Is there a gap in a qutrit chain with the moves 02 ↔ 12, 10 ↔ 22 and 20 ↔ 21?

Each site of an infinite chain has the states |0⟩, |1⟩, |2⟩, and H = Σhᵢ, where hᵢ acts on 2 consecutive sites as 3P₁ + 3P₂ + 2P₃ + P₄, with orthogonal projectors on
P₁: |02⟩ − |12⟩
P₂: |10⟩ − |22⟩
P₃: 3|20⟩ + 2|21⟩
P₄: |01⟩
Bound Δ, the infimum of the positive spectrum over all finite defects and domain walls between zero-energy states.

All bounds are rounded outwards (lower ones down, upper ones up). The percentage width comes from the printed bounds, as does the percentage after “at least”, which is rounded down.

Up to period 3, the repeating patterns on which no term acts are 0 and 1.

Upper bounds. H maps a finite defect in such patterns only to other shapes and positions of it, and any positive level among these is at least Δ. A search of hundreds of defects for low levels gave these examples:
- …000 111… cannot move. On it H = 1.
- …000 2 111…, …000 12 111…, …000 20 111… and …000 120 111… form a closed class, which stays in place. On it 26H = [[55,−39,24,0], [−39,81,0,24], [24,0,101,−39], [0,24,−39,127]]. Here the lowest level is at most 0.6404, a root of 676x⁴ − 9464x³ + 44096x² − 76804x + 33471.
- …111 2 111… reaches more than 1000 shapes. Keeping 3, 10, 40, 200, 1000 of them, always adding the narrowest neighbour (widths up to 2, 4, 5, 7, 9), and minimizing ⟨H²⟩/⟨H⟩, which ignores zero modes, gives Δ ≤ 2.01, 0.697, 0.560, 0.524, 0.521.

On 3 sites, h₁+h₂ splits the strings on which it acts into connected classes:
001 (and 1 more with this spectrum): 1
002 012: [[3,−3], [−3,5]]/2, characteristic polynomial 2x² − 8x + 3, eigenvalues (4 − √10)/2, (4 + √10)/2
010 022 110 122: [[5,−3,0,0], [−3,6,0,−3], [0,0,3,−3], [0,−3,−3,6]]/2, characteristic polynomial 8x⁴ − 80x³ + 240x² − 216x + 27, eigenvalues 0.148, 1.32, 3.32, 5.22
020 021 120 121: [[75,24,−39,0], [24,55,0,−39], [−39,0,75,24], [0,−39,24,55]]/26, eigenvalues 0, 2, 3, 5
100 101 220 221: [[39,0,−39,0], [0,65,0,−39], [−39,0,75,24], [0,−39,24,55]]/26, characteristic polynomial 26x⁴ − 234x³ + 637x² − 507x + 81, eigenvalues 0.212, 0.982, 3.39, 4.41
102 112 200 210 222: [[78,−39,0,0,−39], [−39,39,0,0,0], [0,0,36,24,0], [0,0,24,55,−39], [−39,0,0,−39,78]]/26, characteristic polynomial x(26x⁴ − 286x³ + 1029x² − 1377x + 540), eigenvalues 0, 0.666, 1.80, 3.34, 5.20
201 211: [[31,12], [12,8]]/13, characteristic polynomial 13x² − 39x + 8, eigenvalues (39 − √1105)/26, (39 + √1105)/26
202 212: [[75,−15], [−15,55]]/26, characteristic polynomial 13x² − 65x + 75, eigenvalues (65 − 5√13)/26, (65 + 5√13)/26

Lower bounds. Let εₘ be the least nonzero level of m consecutive terms with open ends. Terms more than 1 apart commute, so their products are ≥ 0, and ‖h‖ ≤ 3. Squaring the block and adding its translates, as Knabe did, then gives Δ ≥ (mεₘ − 3)/(m − 1), which no length below makes positive. More flexibly, a semidefinite program makes Σᵢⱼhᵢhⱼ/(m − |i − j|) − γΣhᵢ/m + Y⊗1 − 1⊗Y ≥ 0 on the block, where Y acts on the excited states of m − 1 terms, within each class of strings that they connect. Over all translates Y cancels and only distant products are missing, so H² ≥ γH and Δ ≥ γ.
m | largest matrix | εₘ ≥ | in the class of | unknowns in Y | γ | seconds
2 | 5 | 0.1482 | 010 | 4 | fails (≈ −1.7) | 0.02
3 | 12 | 0.0848 | 0102 | 47 | fails (≈ −0.18) | 0.05
4 | 29 | 0.1286 | 10002 | 313 | 0.251 | 0.2
5 | 70 | 0.1853 | 010002 | 1843 | 0.393 | 2
6 | 169 | 0.2053 | 1000002 | – | not run | 0.1

What mattered at m = 5. Each version of that inequality is limited by a worst block state (uncertified), whose products at distance 0, 1, … add up to about the best γ, in units of its energy. With Y = 0 it has 4, 16, 33, 35, 12% of its energy on successive terms, whereas Y forces equal shares.
version | % of its energy in the leading parts of h | products by distance | γ
Y = 0 | P₂: 53, P₁: 39, P₄: 7, P₃: 1 | 2.853, −3.603, 0.433, 0.031, 0.005 | none
no products beyond distance 1 | P₂: 52, P₃: 24, P₁: 14, P₄: 10 | 2.561, −2.926 | none
full | P₂: 42, P₃: 27, P₄: 18, P₁: 13 | 2.366, −2.520, 0.376, 0.110, 0.062 | 0.393

So 0.393 ≤ Δ ≤ 0.521, a width of 25% of the upper bound. The level ε₆ ≤ 0.2054, with 2, 12, 20, 31, 28, 7% of its energy on successive terms, lies at least 47% below Δ: the ends put it inside the bulk gap.